Free energy of the three-state Potts ferromagnet on the Lieb lattice with two types of bond

The infinite Lieb lattice has sites A, B and C in each cell (x,y). With a bare letter meaning cell 0, the bonds of type 1 are the translates of A–B and A–B(−1,0); those of type 2 are the translates of A–C and A–C(0,−1). Each site has one of the colours a, b, c, and δᵢⱼ is 1 for equal colours and 0 otherwise. The Boltzmann weight has a factor (8/7)^δᵢⱼ for each bond of type 1 and 8^δᵢⱼ for each bond of type 2. Z sums these weights on a box of N sites with free boundaries. Bound p = lim (ln Z)/N, which is −βf per site.

Bounds are rounded outwards (lower ones down, upper ones up). Gaps and percentages come from the printed numbers.

Give the states a, b, c independent probabilities (45/47, 1/47, 1/47) on A; (2/5, 3/10, 3/10) on B; (22/23, 1/46, 1/46) on C. By Gibbs–Bogoliubov, p is at least any state's entropy plus its mean log weight, here 0.5011 + 0.2638 ln(8/7) + 0.6112 ln 8, so p ≥ 1.8072.

Order the sites by y, then x, then letter, and write the weight as a product of one factor W per site, which depends on that site and on a few earlier ones, its shield. Summing over the last site turns its W into a number R(shield), and so on backwards, so each site multiplies Z by between min R and max R. Moving a positive factor from some sites in one W to their translates in another leaves p unchanged, and can make R more even. Each site is numbered 0, and its shield 1, 2, … is the first k of its list, but always includes those before the semicolon, with which it interacts.
A: B(−1,0), C(0,−1); C(1,−1), C(−1,0), C(2,−1), C(−2,0)
B: A; C(1,−1), C(2,−1), C(3,−1), C(−1,0), C(4,−1)
C: A; C(−1,0), C(1,−1), B, C(−2,0), C(2,−1)
Shield states are listed up to permuting the colours.

With nothing moved, only the sites that interact with site 0 matter.
A: W = (8/7)^δ₀₁ · 8^δ₀₂, so R(aa) = 64/7 + 2 = 78/7, R(ab) = 8/7 + 8 + 1 = 71/7.
B: W = (8/7)^δ₀₁, and R = 8/7 + 2 = 22/7 always.
C: W = 8^δ₀₁, and R = 8 + 2 = 10 always.
Hence 71/7 × 22/7 × 10 ≤ e^(3p) ≤ 78/7 × 22/7 × 10, and 1.921 ≤ p ≤ 1.953.

At k = 2, move factors from 1,2 of A to 0,2 of B.
A: W = (8/7)^δ₀₁ · 8^δ₀₂ · (51/56)^δ₁₂, so R(aa) = 408/49 + 2×51/56 = 1989/196, R(ab) = 8/7 + 8 + 1 = 71/7.
B: W = (8/7)^δ₀₁ · (56/51)^δ₀₂, so R(aa) = 64/51 + 2 = 166/51, R(ab) = 8/7 + 56/51 + 1 = 1157/357.
C: W = 8^δ₀₁, and R = 8 + 2 = 10 always.
Hence 71/7 × 1157/357 × 10 ≤ e^(3p) ≤ 1989/196 × 166/51 × 10, and 1.9317 ≤ p ≤ 1.9334.

Next, arbitrary moved factors are optimized for each side separately, the lower one by a local search. The upper bound is then the Markov entropy decomposition, which replaces the entropy per site by that of a site given its shield. Gaps are relative to Δ = p − 1.5904, the gain over uniformly random states, which is 0.342 at the midpoint of the best bounds.
k | shield states | p ≥ | p ≤ | gap/Δ | time
1 | 4 | 1.921 | 1.953 | 9.4% | 0.1 s
2 | 6 | 1.9317 | 1.9333 | 0.47% | 0.1 s
3 | 15 | 1.93203 | 1.93275 | 0.21% | 0.2 s
4 | 42 | 1.9322739 | 1.9322773 | 0.00099% | 0.2 s
5 | 123 | 1.9322742 | 1.9322767 | 0.00073% | 0.3 s
6 | 366 | 1.932275064 | 1.932275076 | 3.5×10⁻⁶% | 0.9 s

The Bethe approximation, 1.93227417, lies 0.00026% of Δ below the best lower bound. At k = 6, the upper bound is 1.953 with nothing moved, no better with one-site factors, 1.9322863 with pairs, 1.932275098 with triples and 1.932275076 with four-site factors, as with all factors.

The local distribution that attains the k = 6 upper bound has, uncertified, ⟨δᵢⱼ⟩ = 0.364 on type 1 and ⟨δᵢⱼ⟩ = 0.800 on type 2, against 0.396 and 0.917 in the product state. With the weight 8^(δᵢⱼ) changed to w^(δᵢⱼ), w = 4000/501 gives p ≤ 1.931209684 and w = 1002/125 gives p ≤ 1.933340893. As p is convex in ln w, with slope (2/3)⟨δᵢⱼ⟩ on type 2, chords to p ≥ 1.932275064 prove 0.79983 ≤ ⟨δᵢⱼ⟩ ≤ 0.80018, averaged over bonds of type 2.